Solvable potentials from below for a quartic single well

(a) A particle on the line has H = −d²/dx² + V with V = x⁴/2 − 9x (ħ²/2m = 1). E₀ < E₁ < … are its levels. Bound the first levels from below, each by its own solvable potential, and enclose the spacing E₁ − E₀.
(b) As in (a), with V = x⁴ − 9x.

Bounds are rounded outwards (lower ones down, upper ones up). Percentages and bounds on E₁ − E₀ come from the rounded numbers as printed.

(a) By the min–max principle, V ≥ V₀ + C everywhere puts each level at least C above the matching level of V₀. The best V₀ can differ for each n.

Level n = 0. The harmonic potential V₀ = 25x²/9 − 25x/3 has levels eₙ = (5/3)(2n + 1) − 25/4. Since
  V − V₀ + 5 = x⁴/2 − 25x²/9 − 2x/3 + 5 = (1/2)(x² − 3)² + (2/9)(x − 3/2)² ≥ 0
min–max gives E₀ ≥ −55/12 − 5 = −115/12.

Level n = 1. The harmonic potential V₀ = 81x²/25 − 1134x/125 has levels eₙ = (9/5)(2n + 1) − 3969/625. Since
  V − V₀ + 11/2 = x⁴/2 − 81x²/25 + 9x/125 + 11/2 = (1/2)(x² − 33/10)² + (3/50)(x + 3/5)² + 167/5000 ≥ 0
min–max gives E₁ ≥ −594/625 − 11/2 = −8063/1250.

Level n = 2. The harmonic potential V₀ = 49x²/16 − 245x/32 has levels eₙ = (7/4)(2n + 1) − 1225/256. Since
  V − V₀ + 43/6 = x⁴/2 − 49x²/16 − 43x/32 + 43/6 = (1/2)(x² − 7/2)² + (7/16)(x − 43/28)² + 53/5376 ≥ 0
min–max gives E₂ ≥ 1015/256 − 43/6 = −2459/768.

Upper bounds. The eigenvalues of H on any two-dimensional subspace, its Ritz values, lie above E₀ and E₁ in turn. Take φ = e^(−11(x − 3/2)²/8) and the orthogonal χ = (x − 3/2)φ. Matrix elements are taken as (g, Hh) = ∫(g′h′ + Vgh). Averaging over the normalized φ², x is Gaussian with mean 3/2 and variance 2/11, so ⟨x⟩ = 3/2, ⟨x²⟩ = 107/44, ⟨x³⟩ = 369/88, ⟨x⁴⟩ = 14745/1936, ⟨x⁵⟩ = 56043/3872 and ⟨x⁶⟩ = 2439219/85184. Then
  (φ, Hφ) = ⟨x⁴/2 + 121x²/16 − 507x/16 + 1089/64⟩ = 14745/3872 + 1177/64 − 1521/32 + 1089/64 = −32203/3872
  (φ, Hχ) = ⟨x⁵/2 − 3x⁴/4 + 121x³/16 − 1377x²/32 + 3955x/64 − 2739/128⟩ = 56043/7744 − 44235/7744 + 4059/128 − 147339/1408 + 11865/128 − 2739/128 = −27/242
  (χ, Hχ) = ⟨x⁶/2 − 3x⁵/2 + 139x⁴/16 − 435x³/8 + 3955x²/32 − 3387x/32 + 6889/256⟩ = 2439219/170368 − 168129/7744 + 2049555/30976 − 160515/704 + 423185/1408 − 10161/64 + 6889/256 = −11283/21296
  ‖χ‖² = ⟨x² − 3x + 9/4⟩ = 107/44 − 9/2 + 9/4 = 2/11
The Ritz values solve (E + 32203/3872)(E + 11283/3872) = 729/10648, so E₀ ≤ −21743/3872 − √((2615/968)² + 729/10648) < −8.3 and E₁ ≤ −21743/3872 + √((2615/968)² + 729/10648) < −2.9.

So −9.6 ≤ E₀ ≤ −8.3 and −6.5 ≤ E₁ ≤ −2.9, which gives 1.8 ≤ E₁ − E₀ ≤ 6.7. Numerically (not certified) the levels are −8.35, −3.07 and 1.79, so the lower bounds −9.6, −6.5 and −3.3 miss by 24%, 65% and 96% of the first spacing.

(b) Level n = 0. The harmonic potential V₀ = 49x²/16 − 245x/32 has levels eₙ = (7/4)(2n + 1) − 1225/256. Since
  V − V₀ + 33/8 = x⁴ − 49x²/16 − 43x/32 + 33/8 = (x² − 9/5)² + (43/80)(x − 5/4)² + 289/6400 ≥ 0
min–max gives E₀ ≥ −777/256 − 33/8 = −1833/256.

Level n = 1. The harmonic potential V₀ = 4x² − 8x has levels eₙ = 2(2n + 1) − 4. Since
  V − V₀ + 11/2 = x⁴ − 4x² − x + 11/2 = (x² − 13/6)² + (1/3)(x − 3/2)² + 1/18 ≥ 0
min–max gives E₁ ≥ 2 − 11/2 = −7/2.

Level n = 2. With the same comparison to V₀ = 4x² − 8x, min–max gives E₂ ≥ 6 − 11/2 = 1/2.

Upper bounds. Take φ = e^(−3(x − 1)²/2) and the orthogonal χ = (x − 1)φ. Averaging over the normalized φ², x is Gaussian with mean 1 and variance 1/6, so ⟨x⟩ = 1, ⟨x²⟩ = 7/6, ⟨x³⟩ = 3/2, ⟨x⁴⟩ = 25/12, ⟨x⁵⟩ = 37/12 and ⟨x⁶⟩ = 347/72. Then
  (φ, Hφ) = ⟨x⁴ + 9x² − 27x + 9⟩ = 25/12 + 21/2 − 27 + 9 = −65/12
  (φ, Hχ) = ⟨x⁵ − x⁴ + 9x³ − 36x² + 33x − 6⟩ = 37/12 − 25/12 + 27/2 − 42 + 33 − 6 = −1/2
  (χ, Hχ) = ⟨x⁶ − 2x⁵ + 10x⁴ − 45x³ + 66x² − 33x + 4⟩ = 347/72 − 37/6 + 125/6 − 135/2 + 77 − 33 + 4 = −1/72
  ‖χ‖² = ⟨x² − 2x + 1⟩ = 7/6 − 2 + 1 = 1/6
The Ritz values solve (E + 65/12)(E + 1/12) = 3/2, so E₀ ≤ −11/4 − √((8/3)² + 3/2) = −11/4 − √310/6 < −5.6 and E₁ ≤ −11/4 + √((8/3)² + 3/2) = √310/6 − 11/4 < 0.2.

So −7.2 ≤ E₀ ≤ −5.6 and −3.5 ≤ E₁ ≤ 0.2, which gives 2.1 ≤ E₁ − E₀ ≤ 7.4. Numerically (not certified) the levels are −5.74, 0.00 and 5.15, so the lower bounds −7.2, −3.5 and 0.5 miss by 25%, 61% and 81% of the first spacing.